Three Coulomb attractions of strengths 1, 1 and 3 between masses 3, 4 and 4

In the 3D continuum (ħ = 1), three particles with masses 3, 4 and 4 have
H = p₁²/6 + p₂²/8 + p₃²/8 − 1/r₁₂ − 1/r₁₃ − 3/r₂₃.
E is the bottom of the spectrum at zero total momentum, with no exchange symmetry imposed.

Final and intermediate bounds are rounded outwards (lower ones down, upper ones up), with their coefficients rounded in the safe direction and the minima after the result to the nearest. Gaps come from the printed bounds.

1. Pairs. If the momentum k is conjugate to a separation r, then ak² − g/r is a hydrogen atom, so at least −g²/(4a). A sum of such terms is at least the sum of their minima. If each particle splits its kinetic energy equally among its pairs, they get a = 7/48, 7/48, 1/8, and E ≥ −(2/(7/48) + 9/(1/8))/4 = −150/7 ≥ −21.43.

2. Pairs at zero total momentum. Each of these momenta is conjugate to its pair's separation, and is squared using p₁ + p₂ + p₃ = 0:
k₁₂ = 0.8p₁ − p₂/5, k₁₂² = 0.8p₁² + p₂²/5 − 0.16p₃²
k₁₃ = 0.8p₁ − p₃/5, k₁₃² = 0.8p₁² − 0.16p₂² + p₃²/5
k₂₃ = p₂/2 − p₃/2, k₂₃² = −p₁²/4 + p₂²/2 + p₃²/2
The kinetic energy is at least 0.141k₁₂² + 0.141k₁₃² + 0.238k₂₃², term by term:
p₁²: 0.8·0.141 + 0.8·0.141 − (1/4)·0.238 ≤ 1/6
p₂²: 0.2·0.141 − 0.16·0.141 + (1/2)·0.238 ≤ 1/8
p₃²: −0.16·0.141 + 0.2·0.141 + (1/2)·0.238 ≤ 1/8
So E ≥ −(2/0.141 + 9/0.238)/4 ≥ −13.00.

3. Local energy. The positive ψ = exp(−12r₁₂/7 − 12r₁₃/7 − 6r₂₃) cancels every 1/r, and by Barta's inequality E is at least the least value of
Hψ/ψ = −6/7 − 6/7 − 9 − (48/49)·cos θ₁ − (18/7)·cos θ₂ − (18/7)·cos θ₃,
where θᵢ is the triangle's angle at i. With unit vectors eᵢ along the opposite sides, taken round the triangle, Σ wᵢ cos θᵢ = w₁w₂w₃(Σ 1/wᵢ² − |Σ eᵢ/wᵢ|²)/2. Here that vector's length is at least 49/48 − 7/18 − 7/18 ≥ 0, so the cosine terms are largest on a line with particle 1 in the middle, where they give 18/7 + 18/7 − 48/49 = 204/49. So E ≥ −14.88.

4. A trial state. Any state's mean energy bounds E from above. Put r₁₂ = x + y, r₁₃ = x + z, r₂₃ = y + z, with volume r₁₂r₁₃r₂₃ dx dy dz. For the weight exp(−αx − βy − γz), let Π = αβγ. In units of 1/Π³, the overlap (the integral of 1) is 2(α + β + γ)(αβ + αγ + βγ) − 4Π, and the integral of 1/r₁₂ is 2α²β² + (α + β + γ)Π. By parts, ψ = e^(−F) has ⟨p²⟩ = ⟨∇²F⟩/2. Take ψ = exp(−r₁₂/2 − r₁₃/2 − 3r₂₃/2).
ψ² has (α, β, γ) = (2, 4, 4), Π = 32 and overlap 2·10·32 − 4·32 = 512. 1/r₁₂ gives 2·8² + 320 = 448, 1/r₁₃ gives 2·8² + 320 = 448 and 1/r₂₃ gives 2·16² + 320 = 832.
Then p₁² gives (1/2)·448 + (1/2)·448 = 448, p₂² gives (1/2)·448 + (3/2)·832 = 1472 and p₃² gives (1/2)·448 + (3/2)·832 = 1472. The kinetic energy is (1/6)·448 + (1/8)·1472 + (1/8)·1472 = 1328/3 and the net attraction is 448 + 448 + 3·832 = 3392.
Multiplying the exponents by λ gives ⟨H⟩ ≤ 0.86459λ² − 6.625λ. At λ ≈ 3.831, E ≤ −6.625²/(4·0.86459) ≤ −12.69.

Result: −13.00 ≤ E ≤ −12.69. Relative to the trial state's total binding, 12.69, the gaps are 68.9% (equal shares), 2.4% (tuned shares) and 17.3% (local energy). A large basis gives −12.70 (uncertified), 0.3 above the lower bound and 0.01 below the upper.

In the trial state at λ = 3.831, ⟨p₁²⟩ ≈ 12.842, ⟨p₂²⟩ ≈ 42.195 and ⟨p₃²⟩ ≈ 42.195. The pair terms of step 2 then average:
12: 0.141·11.961 − 3.3521 ≈ −1.67, against the minimum −1.77
13: 0.141·11.961 − 3.3521 ≈ −1.67, against the minimum −1.77
23: 0.238·38.985 − 3·6.2254 ≈ −9.40, against the minimum −9.45

Second case. Three particles with masses 3, 4 and 4 have
H = p₁²/6 + p₂²/8 + p₃²/8 − 1/r₁₂ − 3/r₁₃ − 6/r₂₃.

1. Pairs. If each particle splits its kinetic energy equally among its pairs, they get a = 7/48, 7/48, 1/8, and E ≥ −(1/(7/48) + 9/(7/48) + 36/(1/8))/4 = −624/7 ≥ −89.15.

2. Pairs at zero total momentum.
k₁₂ = 0.8p₁ − p₂/5, k₁₂² = 0.8p₁² + p₂²/5 − 0.16p₃²
k₁₃ = 5p₁/6 − p₃/6, k₁₃² = 5p₁²/6 − 5p₂²/36 + p₃²/6
k₂₃ = 0.58p₂ − 0.42p₃, k₂₃² = −0.2436p₁² + 0.58p₂² + 0.42p₃²
The kinetic energy is at least 0.0671k₁₂² + 0.206k₁₃² + 0.241k₂₃², term by term:
p₁²: 0.8·0.0671 + (5/6)·0.206 − 0.2436·0.241 ≤ 1/6
p₂²: 0.2·0.0671 − (5/36)·0.206 + 0.58·0.241 ≤ 1/8
p₃²: −0.16·0.0671 + (1/6)·0.206 + 0.42·0.241 ≤ 1/8
So E ≥ −(1/0.0671 + 9/0.206 + 36/0.241)/4 ≥ −52.00.

3. Local energy. The positive ψ = exp(−12r₁₂/7 − 36r₁₃/7 − 12r₂₃) cancels every 1/r, and by Barta's inequality E is at least the least value of
Hψ/ψ = −6/7 − 54/7 − 36 − (144/49)·cos θ₁ − (36/7)·cos θ₂ − (108/7)·cos θ₃,
where θᵢ is the triangle's angle at i. With unit vectors eᵢ along the opposite sides, taken round the triangle, Σ wᵢ cos θᵢ = w₁w₂w₃(Σ 1/wᵢ² − |Σ eᵢ/wᵢ|²)/2. Here that vector's length is at least 49/144 − 7/108 − 7/36 ≥ 0, so the cosine terms are largest on a line with particle 1 in the middle, where they give 108/7 + 36/7 − 144/49 = 864/49. So E ≥ −62.21.

4. A trial state. Take ψ = exp(−r₁₂ − 3r₁₃/2 − 7r₂₃/2).
ψ² has (α, β, γ) = (5, 9, 10), Π = 450 and overlap 2·24·185 − 4·450 = 7080. 1/r₁₂ gives 2·45² + 10800 = 14850, 1/r₁₃ gives 2·50² + 10800 = 15800 and 1/r₂₃ gives 2·90² + 10800 = 27000.
Then p₁² gives 14850 + (3/2)·15800 = 38550, p₂² gives 14850 + (7/2)·27000 = 109350 and p₃² gives (3/2)·15800 + (7/2)·27000 = 118200. The kinetic energy is (1/6)·38550 + (1/8)·109350 + (1/8)·118200 = 139475/4 and the net attraction is 14850 + 3·15800 + 6·27000 = 224250.
Multiplying the exponents by λ gives ⟨H⟩ ≤ 4.9250λ² − 31.673λ. At λ ≈ 3.216, E ≤ −31.673²/(4·4.9250) ≤ −50.92.

Result: −52.00 ≤ E ≤ −50.92. Relative to the trial state's total binding, 50.92, the gaps are 75.1% (equal shares), 2.1% (tuned shares) and 22.2% (local energy). A large basis gives −51.04 (uncertified).

Since ⟨k²⟩ ≥ ⟨1/r⟩², step 2 also shows that the true ground state has Σ a(⟨1/r⟩ − g/(2a))² ≤ 52.00 − 50.92 = 1.08. Hence
⟨1/r₁₂⟩ lies within √(1.08/0.0671) of 1/(2·0.0671), so between 3.43 and 11.47; the trial state has 6.75.
⟨1/r₁₃⟩ lies within √(1.08/0.206) of 3/(2·0.206), so between 4.99 and 9.58; the trial state has 7.18.
⟨1/r₂₃⟩ lies within √(1.08/0.241) of 6/(2·0.241), so between 10.3 and 14.6; the trial state has 12.3.

Third case. Three particles with masses 3, 4 and 4 have
H = p₁²/6 + p₂²/8 + p₃²/8 − 1/r₁₂ − 6/r₁₃ − 3/r₂₃.

1. Pairs. If each particle splits its kinetic energy equally among its pairs, they get a = 7/48, 7/48, 1/8, and E ≥ −(1/(7/48) + 36/(7/48) + 9/(1/8))/4 = −570/7 ≥ −81.43.

2. Pairs at zero total momentum.
k₁₂ = p₁/3 − 2p₂/3, k₁₂² = p₁²/3 + 2p₂²/3 − 2p₃²/9
k₁₃ = 5p₁/8 − 3p₃/8, k₁₃² = 5p₁²/8 − 15p₂²/64 + 3p₃²/8
k₂₃ = 0.8p₂ − p₃/5, k₂₃² = −0.16p₁² + 0.8p₂² + p₃²/5
The kinetic energy is at least 0.0673k₁₂² + 0.276k₁₃² + 0.181k₂₃², term by term:
p₁²: (1/3)·0.0673 + (5/8)·0.276 − 0.16·0.181 ≤ 1/6
p₂²: (2/3)·0.0673 − (15/64)·0.276 + 0.8·0.181 ≤ 1/8
p₃²: −(2/9)·0.0673 + (3/8)·0.276 + 0.2·0.181 ≤ 1/8
So E ≥ −(1/0.0673 + 36/0.276 + 9/0.181)/4 ≥ −48.76.

3. Local energy. The positive ψ = exp(−12r₁₂/7 − 72r₁₃/7 − 6r₂₃) cancels every 1/r, and by Barta's inequality E is at least the least value of
Hψ/ψ = −6/7 − 216/7 − 9 − (288/49)·cos θ₁ − (18/7)·cos θ₂ − (108/7)·cos θ₃,
where θᵢ is the triangle's angle at i. With unit vectors eᵢ along the opposite sides, taken round the triangle, Σ wᵢ cos θᵢ = w₁w₂w₃(Σ 1/wᵢ² − |Σ eᵢ/wᵢ|²)/2. Here that vector's length is at least 7/18 − 7/108 − 49/288 ≥ 0, so the cosine terms are largest on a line with particle 2 in the middle, where they give 108/7 + 288/49 − 18/7 = 918/49. So E ≥ −59.45.

4. A trial state. Take ψ = exp(−3r₁₂/2 − 9r₁₃/2 − 5r₂₃/2).
ψ² has (α, β, γ) = (12, 8, 14), Π = 1344 and overlap 2·34·376 − 4·1344 = 20192. 1/r₁₂ gives 2·96² + 45696 = 64128, 1/r₁₃ gives 2·168² + 45696 = 102144 and 1/r₂₃ gives 2·112² + 45696 = 70784.
Then p₁² gives (3/2)·64128 + (9/2)·102144 = 555840, p₂² gives (3/2)·64128 + (5/2)·70784 = 273152 and p₃² gives (9/2)·102144 + (5/2)·70784 = 636608. The kinetic energy is (1/6)·555840 + (1/8)·273152 + (1/8)·636608 = 206360 and the net attraction is 64128 + 6·102144 + 3·70784 = 889344.
Multiplying the exponents by λ gives ⟨H⟩ ≤ 10.220λ² − 44.044λ. At λ ≈ 2.155, E ≤ −44.044²/(4·10.220) ≤ −47.45.

Result: −48.76 ≤ E ≤ −47.45. Relative to the trial state's total binding, 47.45, the gaps are 71.6% (equal shares), 2.8% (tuned shares) and 25.3% (local energy). A large basis gives −47.59 (uncertified).

In the trial state at λ = 2.155, ⟨p₁²⟩ ≈ 127.84, ⟨p₂²⟩ ≈ 62.823 and ⟨p₃²⟩ ≈ 146.42. The pair terms of step 2 then average:
12: 0.0673·51.958 − 6.8441 ≈ −3.35, against the minimum −3.71
13: 0.276·120.08 − 6·10.901 ≈ −32.26, against the minimum −32.61
23: 0.181·59.088 − 3·7.5545 ≈ −11.97, against the minimum −12.43